The lowest [3,1]P° level of four electrons on a many-valley donor of charge 7, from its neighbours in Z

In an isotropic effective-mass model, four electrons with spin and valley labels are bound to a fixed charge Z = 7. In the continuum and in effective hartree, H = Σᵢ(pᵢ²/2 − 7/rᵢ) + Σᵢ<ⱼ 1/rᵢⱼ. The sector [3,1]P° has an orbital function of Young symmetry [3,1] (three electrons can share an orbital, but not four), L = 1 and odd parity, with multiplets at E₁ ≤ E₂ ≤ …. Separate calculations give lower bounds on E₁ for two other values of the attracting charge Z, and for each a trial state with kinetic energy at most T, ⟨Σ1/rᵢ⟩ at least A and repulsion at most B:
Z | E₁ ≥ | T | A | B
6 | −44.7218 | 44.7211 | 16.9033 | 11.9780
10 | −138.3545 | 138.3538 | 29.9107 | 22.4002
What do these prove about E₁ at Z = 7, with no new integrals?

Bounds are rounded outwards (lower ones down, upper ones up), with square roots rounded up and E₁/Z² down. Gaps come from the printed bounds.

E₁ is a minimum over states, so each row gives an upper bound T − 7A + B. Shrinking all lengths by s makes that s²T − s(7A − B), whose least value is −(7A − B)²/(4T).
From Z = 6: 7A − B = 106.3451, so E₁ ≤ −61.6240 as it stands, and E₁ ≤ −63.2211 at s ≈ 1.1890.
From Z = 10: 7A − B = 186.9747, so E₁ ≤ −48.6209 as it stands, and E₁ ≤ −63.1705 at s ≈ 0.6757.

Without repulsion the sector begins with 1s³2p at −79.625, so E₁ ≥ −(13/8)Z² ≥ −79.625. Gaps below are measured from −63.2211, relative to the 16.4039 between these two.

1. In lengths 1/Z, H/Z² has a unit attracting charge and a positive repulsion of strength 1/Z. So E₁/Z² can only rise as Z falls, and E₁ ≥ (7/10)² × (−138.3545) ≥ −67.7938, a gap of 28%.
2. A minimum of linear functions of Z is concave, and lies above its chords. As 7 = (3/4)·6 + (1/4)·10, E₁ ≥ (3/4)(−44.7218) + (1/4)(−138.3545) ≥ −68.1300, a gap of 30%. Even −(13/8)Z² alone would lose (13/8) × 1 × 3 = 4.88 to this chord, against the 4.91 lost here.
3. Likewise E₁/Z² is concave in 1/Z. As 1/7 = (9/14)/6 + (5/14)/10, E₁ ≥ 49[(9/14)(−1.2422723) + (5/14)(−1.3835450)] ≥ −63.3437, a gap of 0.75%.
4. By the dilation above, √(−E₁) is a maximum of the linear functions (ZA − B)/(2√T), so it's convex in Z. Then √(−E₁) ≤ (3/4) × 6.687436 + (1/4) × 11.762419, and E₁ ≥ −63.3009, a gap of 0.49%.
5. Its slope never exceeds the limit √(13/8), so Z = 6 alone gives √(−E₁) ≤ 6.687436 + 1 × 1.274755, and E₁ ≥ −63.3965, a gap of 1.1%.

Thus −63.3009 ≤ E₁ ≤ −63.2211, by step 4. Uncertified, an interpolation of separate variational energies at Z = 4, 6, 10 and 18 gives E₁ ≈ −63.2513, and step 4 with those energies as inputs gives −63.3001. So of the gap of 0.0798, about 0.0302 is in the borrowed trial state, 0.0488 in the chord and 0.0008 in the given lower bounds.